Ground-state bootstrap of a soft mode with two components

On the whole of ℝ², with ħ = 1, H = ½(p_x² + p_y²) + V and
  V = −3(x² + y²) + (x² + y²)² − 0.5x²y² − x.
Bound the ground energy E₀ on both sides.

Bounds, including derived ones, are rounded outwards (lower ones down, upper ones up). Widths and growth factors come from the printed numbers, and keep two significant digits.

Expanded, V = x⁴ + 1.5x²y² + y⁴ − 3x² − 3y² − x. The ground state is invariant under y → −y. The partial derivatives of V are
  V_x = 4x³ + 3xy² − 6x − 1
  V_y = 3x²y + 4y³ − 6y
Stationarity, ⟨[H, O]⟩ = 0, gives
  O = xp_x: ⟨p_x²⟩ = 4⟨x⁴⟩ + 3⟨x²y²⟩ − 6⟨x²⟩ − ⟨x⟩
  O = yp_y: ⟨p_y²⟩ = 3⟨x²y²⟩ + 4⟨y⁴⟩ − 6⟨y²⟩
  O = p_x: 4⟨x³⟩ + 3⟨xy²⟩ − 6⟨x⟩ − 1 = 0
So E₀ = ⟨ε⟩, with ε = 3x⁴ + 4.5x²y² + 3y⁴ − 6x² − 6y² − 1.5x.

Every state has ⟨O†O⟩ ≥ 0, and the ground state also has ⟨O†[H, O]⟩ ≥ 0, as O cannot lower its energy. For O = ∂_x + W, with a polynomial W, these are ⟨P⟩ ≥ 0 and ⟨N⟩ ≥ 0, where
  P = xV_x + W² − W_x, N = ½V_xx − 2WV_x + 0.5|∇W|², and likewise in the other variables.

From below:
  O = ∂_x − 1.6 + 0.3x + x² + 0.7y²: P₁ = 5x⁴ + 4.4x²y² + 0.49y⁴ + 0.6x³ + 0.42xy² − 9.11x² − 2.24y² − 3.96x + 2.26
  O = ∂_y + 0.5y: P₂ = 3x²y² + 4y⁴ − 5.75y² − 0.5
  ε − 0.5P₁ − 0.5P₂ = 0.5x⁴ + 0.8x²y² + 0.755y⁴ − 0.3x³ − 0.21xy² − 1.445x² − 2.005y² + 0.48x − 0.88
This equals −2.44 + vᵀGv, where the positive pivots of G's Gaussian elimination show that it is a sum of squares:
  v = (y², x², x, 1), G = [0.755, 0.4, −0.105, −1.0025; 0.4, 0.5, −0.15, −0.76; −0.105, −0.15, 0.075, 0.24; −1.0025, −0.76, 0.24, 1.56], pivots ≈ 0.76, 0.29, 0.029, 0.025
Hence E₀ ≥ −2.44.

From above:
  O = ∂_x + 2.6x: N₃ = −20.8x⁴ − 15.6x²y² + 37.2x² + 1.5y² + 5.2x + 0.38
  O = ∂_y + 1.7y: N₄ = −10.2x²y² − 13.6y⁴ + 1.5x² + 26.4y² − 1.555
  −ε − 0.146N₃ − 0.223N₄ − 0.017V_x = 0.0368x⁴ + 0.0522x²y² + 0.0328y⁴ − 0.068x³ − 0.051xy² + 0.2343x² − 0.1062y² + 0.8428x + 0.308285
This equals −0.25 + vᵀGv:
  v = (y², x², x, 1), G = [0.0328, 0.0261, −0.0255, −0.0531; 0.0261, 0.0368, −0.034, −0.07; −0.0255, −0.034, 0.3743, 0.4214; −0.0531, −0.07, 0.4214, 0.558285], pivots ≈ 0.033, 0.016, 0.34, 0.054
Hence E₀ ≤ 0.25.

Give weight 1 to x and y and weight 2 to each momentum. Both conditions, for all O up to a total weight, and stationarity, for products of two such O, form a semidefinite program in the moments. Its least and greatest ⟨H⟩ bound E₀, and its duals are checked exactly. The width between the bounds is relative to the zero-point energy, E₀ − min V ≈ 2.06.

constraints | free moments | lower | upper | width | seconds
⟨V⟩ with position moments only | 8 | −3.6271 | none | — | 0.01
weight 2, without ⟨O†[H, O]⟩ ≥ 0 | 7 | −2.36 | none | — | 0.01
weight 2 (8 operators) | 10 | −2.36 | −0.09 | 1.1 | 0.02
weight 3 (16 operators) | 20 | −1.611 | −0.93 | 0.33 | 0.04
weight 4 (30 operators) | 30 | −1.57147 | −1.532 | 0.019 | 0.1
weight 5 (50 operators) | 48 | −1.570803 | −1.57055 | 1.2×10⁻⁴ | 0.5
weight 6 (80 operators) | 65 | −1.57079166 | −1.57079064 | 5.0×10⁻⁷ | 2
weight 7 (120 operators) | 93 | −1.57079140 | −1.57079138 | 9.7×10⁻⁹ | 8

Trial states give E₀ ≤ −1.501 (Hartree product) and E₀ ≤ −1.57079138 (44 oscillator states a variable). The bootstrap's upper bound passes the first at weight 4.

With constraints left out at weight 5, each bound's distance from the opposite end of the best interval, [−1.57079140, −1.57079138], grows by the factor in brackets:

restriction | lower | upper
momenta appear in no product | −1.598 (×2300) | −0.42 (×4800)
no O above weight 2 mixes variables | −1.588 (×1500) | −1.44 (×540)
⟨O†O⟩ only to weight 4 | −1.57103 (×21) | −1.5642 (×27)
no O of weight 5 acts on x | −1.57143 (×55) | −1.545 (×110)
no O of weight 5 acts on y | −1.57118 (×33) | −1.555 (×65)

The same constraints bound other means. The further columns are uncertified.

mean of | certified at weight 5 | a loose optimum at weight 2, without ⟨O†[H, O]⟩ ≥ 0 | Hartree product state
x | [0.89026, 0.89064] | 0.15 | 0.91
x² | [1.04704, 1.04735] | 0.85 | 1.06
y² | [0.49796, 0.49811] | 0.94 | 0.45
x²y² | [0.42181, 0.42198] | 0.79 | 0.47
x⁴ | [1.78581, 1.78648] | 0.79 | 1.77
p_x² | [1.23620, 1.23711] | 0.30 | 1.27

The covariance of x² and y² is in [−0.09989, −0.09940], so they are anticorrelated. The variance of y is at least 0.497, so the dipole sum rule makes its polarizability at least 4 × 0.497² ≥ 0.988. The harmonic approximation min V + ½Σω, with min V ≈ −3.627 and ω ≈ 1.25, 3.74, gives −1.132, which is provably too high.